Building a superpotential for a sum of inverse powers in two dimensions, one function at a time

In the continuum in two dimensions, H = −∇² + V(r) (ħ = 1, mass ½), with V(r) = −1/√r − 2/r. Bound the lowest level E with m = 0 and with |m| = 1 by factorizing H. Errors are relative to the binding energy.

Bounds are rounded outwards (lower ones down, upper ones up). Errors come from the printed numbers, unless stated otherwise.

For m = 0 and any φ(r), let A = d/dr − 1/(2r) + φ. On reduced radial functions H = A†A + L, where L = V + φ′ + φ/r − φ², so E ≥ inf L (Barta), as A†A ≥ 0. If the solution of Au = 0 has a finite norm and energy, it gives the upper bound ⟨L⟩. Maximizing inf L is a convex problem. Of 28 candidate terms, each step adds the one that does best and can be rounded and proved in interval arithmetic, with near ties going to the shorter formula. A few of the others, picked by rank, are compared with it, using unrounded and uncertified optima. The tables give each step's bounds, L at a few radii, and the time to round and prove the lower bound. Errors are measured from the middle of the node count's interval.

1. Alone, a constant leaves an error of 4.1%. Using 1/(2 + r) instead would make it 5.3 times as large, and using e^(−0.5r) instead would make it 5.7 times as large. With φ = 2.24, L = 0.24/r − 1/√r − 5.0176 ≥ −6.06, tightest at r ≈ 0.23. Here u = √r exp(−2.24r).
2. Adding 1/(0.2 + r) removes 89% of the error. That gain would be 90% as large with e^(−5r), 56% with r e^(−0.25r²) and under 1% with 1/√r. With φ = 2.29 − 0.0416/(0.2 + r), L = 0.29/r − 1/√r − 5.2441 − 0.0416/(r(0.2 + r)) + 0.190528/(0.2 + r) + 0.03986944/(0.2 + r)² ≥ −5.846, tightest at r ≈ 0.046 and 0.42. Here u = √r (0.2 + r)^(0.0416) exp(−2.29r).
3. Adding e^(−5r) removes 48% of the error. That gain would be 86% as large with r/(0.25 + r²), 64% with 1/(2 + r) and 1.4% with 1/√r. With φ = 2.33 − 0.074/(0.2 + r) + 0.1104e^(−5r), L = 0.33/r − 1/√r − 5.4289 − 0.074/(r(0.2 + r)) + 0.34484/(0.2 + r) + 0.068524/(0.2 + r)² + 0.1104e^(−5r)/r − 1.066464e^(−5r) + 0.0163392e^(−5r)/(0.2 + r) − 0.01218816e^(−10r) ≥ −5.834, tightest at r ≈ 0.033, 0.31 and 1.1.
4. Adding r e^(−100r²) removes 38% of the error. That gain would be 92% as large with r/√(0.04 + r²). With φ = 2.326 − 0.071/(0.2 + r) + 0.096e^(−5r) + 0.062r e^(−100r²), φ′ = 1.775/(1 + 5r)² − 0.48e^(−5r) + (0.062 − 12.4r²)e^(−100r²) and L ≥ −5.829, tightest at r ≈ 0.028, 0.16 and 0.36.

A validated node count gives −5.82080117 < E < −5.82080116.
step | lower | error | upper | error | L(0.02) | L(0.15) | L(0.38) | L(0.75) | L(2) | time
1 | −6.06 | 4.1% | −5.8181 | 0.046% | −0.09 | −6.00 | −6.01 | −5.85 | −5.60 | 8 ms
2 | −5.846 | 0.43% | −5.820756 | 0.00078% | −5.580 | −5.815 | −5.845 | −5.826 | −5.721 | 30 ms
3 | −5.834 | 0.23% | −5.820784 | 0.00029% | −5.748 | −5.813 | −5.832 | −5.830 | −5.817 | 70 ms
4 | −5.829 | 0.14% | −5.8207912 | 0.00017% | −5.7909 | −5.8288 | −5.8287 | −5.8276 | −5.8068 | 0.1 s

Refitting without one term multiplies the final unrounded error by 120 (a constant), 4.6 (1/(0.2 + r)), 2.2 (e^(−5r)) and 1.6 (r e^(−100r²)). At step 2 the dual optimum (uncertified), the lowest-energy distribution that these terms can't rule out, puts probabilities 0.1054 and 0.8946 at r ≈ 0.0479 and 0.404. Its ⟨r⟩ ≈ 0.366 and ⟨V⟩ ≈ −10.7 compare with the true 0.447 and −10.7.

For |m| = 1, L = V + φ′ + 3φ/r − φ².

1. Alone, a constant leaves an error of 2.8%. Using 1/(10 + r) instead would make it 3.5 times as large, and using e^(−0.1r) instead would make it 3.9 times as large. With φ = 0.88, L = 0.64/r − 1/√r − 0.7744 ≥ −1.166, tightest at r ≈ 1.6. Here u = r^(3/2) exp(−0.88r).
2. Adding 1/(2 + r) removes 95% of the error. That gain would be 96% as large with e^(−0.5r). With φ = 0.979 − 0.4067/(2 + r), L = 0.937/r − 1/√r − 0.958441 − 1.2201/(r(2 + r)) + 0.7963186/(2 + r) + 0.24129511/(2 + r)² ≥ −1.136, tightest at r ≈ 1.1 and 3.2. Here u = r^(3/2) (2 + r)^(0.4067) exp(−0.979r).
3. Adding r/√(0.25 + r²) removes 72% of the error. That gain would be 94% as large with r/(1 + r²). With φ = 0.934 − 0.3905/(2 + r) + 0.0405r/√(0.25 + r²), L = 0.802/r − 1/√r − 0.872356 + 0.162/√(0.25 + r²) − 0.075654r/√(0.25 + r²) − 1.1715/(r(2 + r)) + 0.729454/(2 + r) − 0.00164025r²/(0.25 + r²) + 0.0316305r/((2 + r)√(0.25 + r²)) + 0.23800975/(2 + r)² − 0.0405r²/(0.25 + r²)^(3/2) ≥ −1.13492, tightest at r ≈ 0.41, 0.86 and 2.4.

A validated node count gives −1.13450827 < E < −1.13450825.
step | lower | error | upper | error | L(0.4) | L(1.2) | L(2.1) | L(3.4) | L(6) | time
1 | −1.166 | 2.8% | −1.13375 | 0.067% | −0.756 | −1.154 | −1.160 | −1.128 | −1.076 | 9 ms
2 | −1.136 | 0.13% | −1.1345001 | 0.00072% | −1.0943 | −1.1358 | −1.1354 | −1.1359 | −1.1326 | 40 ms
3 | −1.13492 | 0.036% | −1.1345070 | 0.00011% | −1.13490 | −1.13481 | −1.13486 | −1.13442 | −1.12930 | 70 ms

At step 3 the dual optimum (uncertified), the lowest-energy distribution that these terms can't rule out, puts probabilities 0.019, 0.177 and 0.804 at r ≈ 0.422, 0.824 and 2.48. Its ⟨r⟩ ≈ 2.15 and ⟨V⟩ ≈ −1.90 compare with the true 2.25 and −1.90.

These factorizations alone put the excitation energy between 4.6858 and 4.6945.